Delsarte–Yudin bounds for 80 axes on ℝP³ with the Riesz repulsion 1/r²

N = 80 undirected axes in ℝ⁴ act as classical particles. Two at an angle θ have the distance r = sin θ. (As unit quaternions they are orientations of a rigid body, and θ is half the rotation angle.) The energy E sums 1/r² over all 3160 pairs, and E₀ is its minimum.

Bounds are rounded outwards (lower ones down, upper ones up) after allowing for numerical error, which can move even a round value. Gaps come from the printed bounds.

With t = cos²θ, a pair has f(t) = 1/(1 − t). The zonal polynomials of ℝP³ are P₁ = (4t − 1)/3, P₂ = (16t² − 12t + 1)/5, P₃ = (64t³ − 80t² + 24t − 1)/7, P₄ = (256t⁴ − 448t³ + 240t² − 40t + 1)/9, P₅ = (1024t⁵ − 2304t⁴ + 1792t³ − 560t² + 60t − 1)/11, P₆ = (4096t⁶ − 11264t⁵ + 11520t⁴ − 5376t³ + 1120t² − 84t + 1)/13, … By the addition theorem, each structure factor S_k = 1 + (1/40) Σ_pairs P_k(t) is a sum of squares. For h = Σ c_k P_k,
E = 3200 c₀ − 40 h(1) + Σ_pairs (f − h) + 40 Σ_(k≥1) c_k S_k,
so E₀ ≥ 3200 c₀ − 40 h(1) if h ≤ f and c₁, c₂, … ≥ 0.

Where should h touch f? The uniform moments are ⟨t^j⟩ = 1/4, 1/8, 5/64, 7/128, 21/512, 33/1024, … If S₁ to S_m vanished, a particle's 79 partners would have Σ t^j = 80⟨t^j⟩ − 1 = 19, 9, 21/4, 27/8, 73/32, 101/64, … up to j = m. Rule m, the Gauss or Radau quadrature for these sums, puts w partners at each root t of a polynomial. As f's derivatives are nonnegative, its Hermite interpolant there is an h ≤ f. Each has c_k ≥ 0, and proves E₀ ≥ 40 Σ w f. The last column is the rule's own 1 + Σ w P_(m+1)(t), which no real configuration can make negative. All entries are calculated from the unrounded t and w.
m | polynomial | t (w) | f(t) | lower bound | S_(m+1)
1 | 79t − 19 | 0.241 (79) | 1.317 | 4160 | −14
2 | t(19t − 9) | 0 (38.89), 9/19 (40.11) | 1.000, 1.900 | 4603 | −9.0
3 | 56t² − 39t + 3 | 0.088 (55.85), 0.608 (23.15) | 1.097, 2.553 | 4813 | −5.7
4 | t(20t² − 18t + 3) | 0 (25), 0.221 (38.57), 0.679 (15.43) | 1.000, 1.283, 3.117 | 4903.9 | −2.9
5 | 360t³ − 380t² + 93t − 3 | 0.038 (38.47), 0.311 (28.05), 0.707 (12.48) | 1.039, 1.451, 3.409 | 4929.7 | 0.55
At m = 6, the rule has a root outside (0, 1). Rule 5 has S₇ = 6.6, S₈ = −3.3, S₉ = 1.1, S₁₀ = 0.97, S₁₁ = 1.2.

For an explicit h of degree 5, round the nodes to 0.05, 0.05, 0.3, 0.3, 0.7, 0.7 (doubled where h is tangent). Calculated unrounded and shown to 4 decimals, f's divided differences are
order 0: 1.0526, 1.0526, 1.4286, 1.4286, 3.3333, 3.3333
order 1: 1.108, 1.5038, 2.0408, 4.7619, 11.1111
order 2: 1.5829, 2.1482, 6.8027, 15.873
order 3: 2.2613, 7.1608, 22.6757
order 4: 7.5376, 23.8692
order 5: 25.1255
h = 1.0526 + 1.108(t − 0.05) + 1.5829(t − 0.05)² + 2.2613(t − 0.05)²(t − 0.3) + 7.5376(t − 0.05)²(t − 0.3)² + 25.1255(t − 0.05)²(t − 0.3)²(t − 0.7)
= 0.9972 + 1.1344t − 1.1181t² + 13.1281t³ − 27.638t⁴ + 25.1255t⁵
= 1.6858 + 3.3164 P₁ + 3.1839 P₂ + 2.1573 P₃ + 1.0158 P₄ + 0.2699 P₅.
Here f − h = (t − 0.05)²(t − 0.3)²(t − 0.7)² f⁽⁶⁾(ξ)/720 ≥ 0, h(1) = 11.6291 and E₀ ≥ 4929.

Rule 5 violates S₈ ≥ 0. Linear programs go further, with h ≤ f proved in interval arithmetic.
degree | k > 5 held at S_k ≈ 0 | nearest shells t (w) with w ≥ 0.01, uncertified | lower bound | next S_k ≤ −0.002 (k ≤ 20) | seconds
8 | 8 | 0.069 (29.36), 0.329 (25.41), 0.71 (12.14) | 4931.56 | S₉ = −2.3 | 0.04
9 | 8, 9 | 0.154 (17.13), 0.358 (20.37), 0.713 (11.76) | 4933.17 | S₁₀ = −0.85 | 0.04
10 | 8, 9, 10 | 0.206 (15.58), 0.375 (16.82), 0.714 (11.62) | 4933.64 | S₁₃ = −0.87 | 0.04
13 | 8, 9, 10, 13 | 0.214 (15.13), 0.378 (16.32), 0.714 (11.61) | 4933.67 | S₁₆ = −0.75 | 0.05
20 | 8, 9, 10, 13, 16, 19 | 0.218 (14.75), 0.378 (16.17), 0.714 (11.6) | 4933.68 | – | 0.06

The best of 1000 numerical descents has, numerically, 80 inequivalent sites, with t from 1×10⁻⁷ to 0.785. Its verified energy gives 4933.68 ≤ E₀ ≤ 4940.00. Random positions average 6320, so the correlation energy (the amount that the upper bound saves) is 1380. Relative to the correlation energy, the gap is 57% at degree 1, 24% at 2, 9.2% at 3, 2.6% at 4, 0.75% at 5, 0.61% at 8, 0.49% at 9, 0.46% at 10, 0.46% at 13 and 0.46% at 20.

Of the remaining gap of 6.32, Σ (f − h) supplies 58.9% (all shares are uncertified, and from unrounded values). Here the trial's pairs are assigned to the relaxed optimum's nearest shell in t:
r | partners, relaxed | partners, trial | share of gap
0.535 | 11.6 | 12.03 | 55.1%
0.789 | 16.2 | 15.1 | 3.6%
0.885 | 14.8 | 14.88 | 0.2%
0.961 | 9.53 | 10.65 | under 0.1%
0.982 | 18.3 | 13.85 | under 0.1%
0.999 | 8.64 | 12.5 | under 0.1%
The S_k supply 41.1%, with 7.7% from those that the next table leaves out. Forbidding P_k at degree 20 adds the last column to the relative gap. A 0 means zero within the solvers' tolerance.
k | c_k | relaxed S_k | trial S_k | share of gap | loss
1 | 3.35 | 0 | 0.00066 | 1.4% | 114%
2 | 3.24 | 0 | 0.00077 | 1.6% | 49%
3 | 2.21 | 0 | 0.0015 | 2.1% | 21%
4 | 1.07 | 0 | 0.0052 | 3.5% | 8.2%
5 | 0.299 | 0 | 0.045 | 8.4% | 1.8%
6 | 0 | 1.4 | 1.8 | 0% | 0
7 | 0 | 3.8 | 2.9 | 0% | 0
8 | 0.0563 | 0 | 0.24 | 8.7% | 0.21%
9 | 0.0541 | 0 | 0.22 | 7.7% | 0.15%

No slack term can exceed the gap, so a ground state has every r ≥ 0.25 (by interval bounds on the last f − h; the trial's least is 0.464) and S₁ ≤ 6.32/(40c₁) ≤ 0.048.